Ground-state bootstrap of a Kerr oscillator and two linear modes with two-photon driving

Bosonic modes a, b and c have, with no cut-off on the number of quanta,
  H = a†²a² + a†a − 2(a†² + a²) + 4b†b + 2c†c + 0.25(a†b + b†a) + 0.25(b†c + c†b).
Bound its lowest eigenvalue E₀ on both sides.

Bounds, including derived ones, are rounded outwards (lower ones down, upper ones up). Widths and growth factors come from the printed numbers, and keep two significant digits.

Means are taken in a ground state, averaged over (a, b, c) → (−a, −b, −c) and complex conjugation, so they are real. The equations of motion are
  [a, H] = 2a†a² − 4a† + a + 0.25b
  [b, H] = 0.25a + 4b + 0.25c
  [c, H] = 0.25b + 2c
Stationarity, ⟨[O, H]⟩ = 0, gives
  O = a²: 4⟨a†a³⟩ + 4⟨a²⟩ − 8⟨a†a⟩ + 0.5⟨ab⟩ − 4 = 0
  O = a†b: −2⟨a†b†a²⟩ + 0.25⟨a†a⟩ + 4⟨ab⟩ + 3⟨b†a⟩ + 0.25⟨c†a⟩ − 0.25⟨b†b⟩ = 0
  O = ab: 2⟨a†a²b⟩ + 0.25⟨a²⟩ + 5⟨ab⟩ − 4⟨b†a⟩ + 0.25⟨ac⟩ + 0.25⟨b²⟩ = 0
  O = b²: 0.5⟨ab⟩ + 8⟨b²⟩ + 0.5⟨bc⟩ = 0
  O = c²: 0.5⟨bc⟩ + 4⟨c²⟩ = 0
No operator lowers the ground energy, so ⟨O†[H, O]⟩ ≥ 0:
  O = a: −2⟨a†²a²⟩ + 4⟨a²⟩ − ⟨a†a⟩ − 0.25⟨b†a⟩ ≥ 0
  O = a†: 2⟨a†²a²⟩ − 4⟨a²⟩ + 5⟨a†a⟩ + 0.25⟨b†a⟩ + 1 ≥ 0
  O = b: −0.25⟨b†a⟩ − 4⟨b†b⟩ − 0.25⟨c†b⟩ ≥ 0
  O = b†: 0.25⟨b†a⟩ + 4⟨b†b⟩ + 0.25⟨c†b⟩ + 4 ≥ 0
  O = a†a: 8⟨a²⟩ − 0.25⟨b†a⟩ ≥ 0
  O = a†b: 2⟨a†²b†a²b⟩ − 0.25⟨a†b†a²⟩ − 4⟨b†a²b⟩ + ⟨a†b†ab⟩ − 0.25⟨a†c†ab⟩ + 0.25⟨b†²ab⟩ − 0.25⟨b†a⟩ − 3⟨b†b⟩ − 0.25⟨c†b⟩ ≥ 0

For a short certificate, H equals −2.7 + Σ v†Gv, where the positive pivots of G's Gaussian elimination show that it is a sum of squares:
  v = (a², 1), G = [1, −1.533; −1.533, 2.36], pivots ≈ 1.0, 0.0099
    v†Gv = a†²a² − 1.533(a†² + a²) + 2.36
  v = (c, b, a, a†), G = [2, 0.25, 0, 0; 0.25, 4, 0.25, 0; 0, 0.25, 0.66, −0.467; 0, 0, −0.467, 0.34], pivots ≈ 2.0, 4.0, 0.64, 0.0015
    v†Gv = −0.467(a†² + a²) + a†a + 0.25(a†b + b†a) + 4b†b + 0.25(b†c + c†b) + 2c†c + 0.34
So E₀ ≥ −2.7.

By themselves, squares O†O with O above weight 2 add nothing, since their leading terms can't cancel. They count in the rows that impose both ⟨O†O⟩ ≥ 0 and ⟨O†[H, O]⟩ ≥ 0. The weights are 1 for a and 2 for b and c. The table has the least and greatest ⟨H⟩ that the constraints allow, for all O up to a weight, from exactly checked semidefinite duals. The width between them is relative to 0.198, the best upper bound's gain over the best coherent state, whose energy is about −2.274.

constraints | free moments | lower | upper | width | seconds
squares only | 15 | −2.686 | none | — | 0.02
both, weight 2 | 12 | −2.686 | −1.656 | 5.2 | 0.05
both, weight 3 | 40 | −2.4750 | −2.350 | 0.63 | 0.2
both, weight 4 | 87 | −2.47212659 | −2.472100 | 1.3×10⁻⁴ | 2
both, weight 5 | 198 | −2.472126348 | −2.472126347 | 5.1×10⁻⁹ | 25

A trial state with 18 oscillator states a mode gives E₀ ≤ −2.472126347. With constraints left out at weight 4, each bound's distance from the opposite end of the best interval, [−2.472126348, −2.472126347], grows by the factor in brackets:

restriction | lower | upper
O above weight 2 only annihilates | −2.4772 (×21000) | −2.359 (×4300)
O above weight 2 has at most one creation operator | −2.472184 (×240) | −2.4710 (×43)
no O above weight 2 mixes modes | −2.4753 (×13000) | −2.334 (×5200)
⟨O†[H, O]⟩ ≥ 0 only to weight 3, stationarity kept | −2.472184 (×240) | −2.394 (×3000)
⟨O†O⟩ only to weight 3 | −2.472188 (×250) | −2.382 (×3400)

With ⟨H⟩ at most the trial state's energy, the constraints bound other means, beside uncertified values.

mean of | certified at weight 4 | an optimum with squares only
a†a | [1.17848, 1.17850] | 1.11
b†b | [0.003971, 0.003973] | 0.0038
c†c | [0.00004533, 0.00004593] | 0 within 10⁻⁴
a†²a² | [2.07594, 2.07595] | 2.35
a†² + a² | [2.85405, 2.85407] | 3.06
a†b + b†a | [−0.13683, −0.13682] | −0.13
a†b† + ab | [−0.16485, −0.16484] | −0.18
a†b†ab | [0.006906, 0.006908] | not fixed

The best coherent state, rounded to a = 1.2, b = −0.1 and c = 0, gives E₀ ≤ −2.266. On the Fock states |0, 0, 0⟩, |1, 1, 0⟩, |2, 0, 0⟩, |4, 0, 0⟩, |6, 0, 0⟩,
  H = [0, 0, −2√2, 0, 0; 0, 5, 0.25√2, 0, 0; −2√2, 0.25√2, 4, −4√3, 0; 0, 0, −4√3, 16, −2√30; 0, 0, 0, −2√30, 36],
and the vector (1, −0.04, 0.86, 0.39, 0.11) gives E₀ ≤ −2.435. The ratio ⟨a†²a²⟩/⟨a†a⟩² is in [1.4947, 1.4948], so the quanta are bunched. The variance of i(a† − a) is in [0.5028, 0.5030], below the vacuum's 1. The covariance of a†a and b†b is positive, in [0.002223, 0.002229].